Effective mass along ∇x from the ground state's density, in a hexagonal lattice with space group P6cc

In the infinite continuum, H = −∇² + (∇²√ρ)/√ρ has ground state √ρ, where

ρ = 1 + 0.15 C₁ + 0.2 C₂
C₁ = sin 2z
C₂ = [cos(3x − 2y) − cos(3x − y) − cos(2x − 3y) + cos(2x + y) + cos(x − 3y) − cos(x + 2y)] cos z

The coordinates are the phases of the reciprocal basis vectors, in which ∇² = ∂x² + ∂x∂y + ∂y² + 1.5∂z². For small k along ∇x the lowest band is φ|k|². Bound φ = m/m*, which is also a mean-field condensate's superfluid fraction at this density.

Bounds and percentage ranges are rounded outwards (lower limits down, upper ones up). Percentages come from the printed numbers.

For periodic u, the state √ρ exp(iκ(x + u)) has energy κ²J, where J = ⟨ρ|∇(x + u)|²⟩ is a mean over the cell. The best u is exact to order κ², so φ = min J. Subdividing the cell proves 0.17 ≤ ρ ≤ 1.83, so φ ≥ 0.17. By Cauchy–Schwarz, any conserved current also gives a lower bound. A uniform one gives φ ≥ 1/⟨1/ρ⟩ ≥ 0.90. At fixed x, ρ averages to 1, so no u(x) improves on φ ≤ 1.

Any u has a residual r = ∇·ρ∇(x + u), and correcting it would lower J by exactly ⟨r (−∇·ρ∇)⁻¹ r⟩. Replacing ρ there by its extremes puts the minimum between J − R/0.17 and J − R/1.83, where R = ⟨r (−∇²)⁻¹ r⟩. These 25 waves are needed, with −∇²f = tf:

wave | t | mean square
f₁ = sin(3x − y) cos z − sin(2x + y) cos z | 8.5 | 1/2
f₂ = sin(3x − 2y) cos z − sin(x + 2y) cos z | 8.5 | 1/2
f₃ = sin(2x − 3y) cos z + sin(x − 3y) cos z | 8.5 | 1/2
f₄ = sin y + sin(x − y) | 1 | 1
f₅ = sin(3x − 2y) + sin(x + 2y) | 7 | 1
f₆ = sin(2x − 3y) − sin(x − 3y) | 7 | 1
f₇ = sin y cos 2z + sin(x − y) cos 2z | 7 | 1/2
f₈ = sin(3x − y) sin z − sin(2x + y) sin z | 8.5 | 1/2
f₉ = sin(4x − 2y) + sin(2x + 2y) | 12 | 1
f₁₀ = sin(3x − 2y) cos 2z + sin(x + 2y) cos 2z | 13 | 1/2
f₁₁ = sin(2x − 3y) cos 2z − sin(x − 3y) cos 2z | 13 | 1/2
f₁₂ = sin 4y + sin(4x − 4y) | 16 | 1
f₁₃ = sin(4x − 2y) cos 2z + sin(2x + 2y) cos 2z | 18 | 1/2
f₁₄ = sin(3x − y) sin 3z − sin(2x + y) sin 3z | 20.5 | 1/2
f₁₅ = sin(5x − y) + sin(4x + y) | 21 | 1
f₁₆ = sin(5x − 4y) + sin(x + 4y) | 21 | 1
f₁₇ = sin 4y cos 2z + sin(4x − 4y) cos 2z | 22 | 1/2
f₁₈ = sin 5x | 25 | 1/2
f₁₉ = sin(6x − 3y) + sin(3x + 3y) | 27 | 1
f₂₀ = sin(5x − y) cos 2z + sin(4x + y) cos 2z | 27 | 1/2
f₂₁ = sin(5x − 4y) cos 2z + sin(x + 4y) cos 2z | 27 | 1/2
f₂₂ = sin(6x − 2y) + sin(4x + 2y) | 28 | 1
f₂₃ = sin 5x cos 2z | 31 | 1/4
f₂₄ = sin(6x − 3y) cos 2z + sin(3x + 3y) cos 2z | 33 | 1/2
f₂₅ = sin(6x − 2y) cos 2z + sin(4x + 2y) cos 2z | 34 | 1/2

∇x·∇C₁ = 0 and ∇x·∇C₂ = 2.5 f₁ − 2 f₂ + 0.5 f₃. So u = 0 has r = 0.5 f₁ − 0.4 f₂ + 0.1 f₃ and R = 0.5²×(1/2)/8.5 + 0.4²×(1/2)/8.5 + 0.1²×(1/2)/8.5 ≈ 0.02471, giving 0.854 ≤ φ ≤ 0.987, which gains nothing from below. Next vary u in f₁.

−∇·(C₁∇f₁) = (11/4) f₈ + (23/4) f₁₄
−∇·(C₂∇f₁) = (1/8) f₄ − (7/8) f₅ − (7/8) f₆ + (7/8) f₇ + (3/2) f₉ − (13/8) f₁₀ − (13/8) f₁₁ + 2 f₁₂ + (9/4) f₁₃ − (21/8) f₁₅ − (21/8) f₁₆ + (11/4) f₁₇ + (25/4) f₁₈ + (27/8) f₁₉ − (27/8) f₂₀ − (27/8) f₂₁ − (7/2) f₂₂ + (31/4) f₂₃ + (33/8) f₂₄ − (17/4) f₂₅

With coefficient c₁, J = 1 − 0.5 c₁ + 4.25 c₁². Near its minimum, u = 0.059 f₁ has J ≈ 0.9853 and
r = −0.0015 f₁ − 0.4 f₂ + 0.1 f₃ − 0.001475 f₄ + 0.010325 f₅ + 0.010325 f₆ − 0.010325 f₇ − 0.0243375 f₈ − 0.0177 f₉ + 0.019175 f₁₀ + 0.019175 f₁₁ − 0.0236 f₁₂ − 0.02655 f₁₃ − 0.0508875 f₁₄ + 0.030975 f₁₅ + 0.030975 f₁₆ − 0.03245 f₁₇ − 0.07375 f₁₈ − 0.039825 f₁₉ + 0.039825 f₂₀ + 0.039825 f₂₁ + 0.0413 f₂₂ − 0.09145 f₂₃ − 0.048675 f₂₄ + 0.05015 f₂₅.
Then R ≈ 0.01079 (its largest parts being 87% from f₂, 5.5% from f₃ and 1.0% from f₁₈), so 0.921 ≤ φ ≤ 0.980. The best u has the symmetry of ∇x·∇ρ, and all such waves up to a cutoff give:

symmetrized waves in u | J ≤ | φ ≥ | φ ≤ | width/(1 − φ) | time
26 with t ≤ 8.5 | 0.9753 | 0.9667 | 0.9745 | 29% | 1 ms
58 with t ≤ 14.5 | 0.9752 | 0.9670 | 0.9744 | 28% | 2 ms
134 with t ≤ 26.5 | 0.9745 | 0.9696 | 0.9741 | 17% | 3 ms
302 with t ≤ 44.5 | 0.97356 | 0.97292 | 0.97350 | 2.2% | 6 ms

So 1.02722 ≤ m*/m ≤ 1.02784. The table's percentages take 1 − φ as 0.0265. Second order in ρ − 1 gives 1 − 0.02471, which is provably too high, by 6.7% to 8.8% of 1 − φ. Along ∇z, φ lies in [0.9770, 0.9771], so that direction is lighter.

Changing the modulation gives:

ρ | second order | certified φ
1 + 0.075 C₁ + 0.1 C₂ | 0.9938 | [0.9937, 0.9938]
1 + 0.2 C₂ | 0.9753 | [0.9733, 0.9738]
1 + 0.15 C₁ | 1 | 1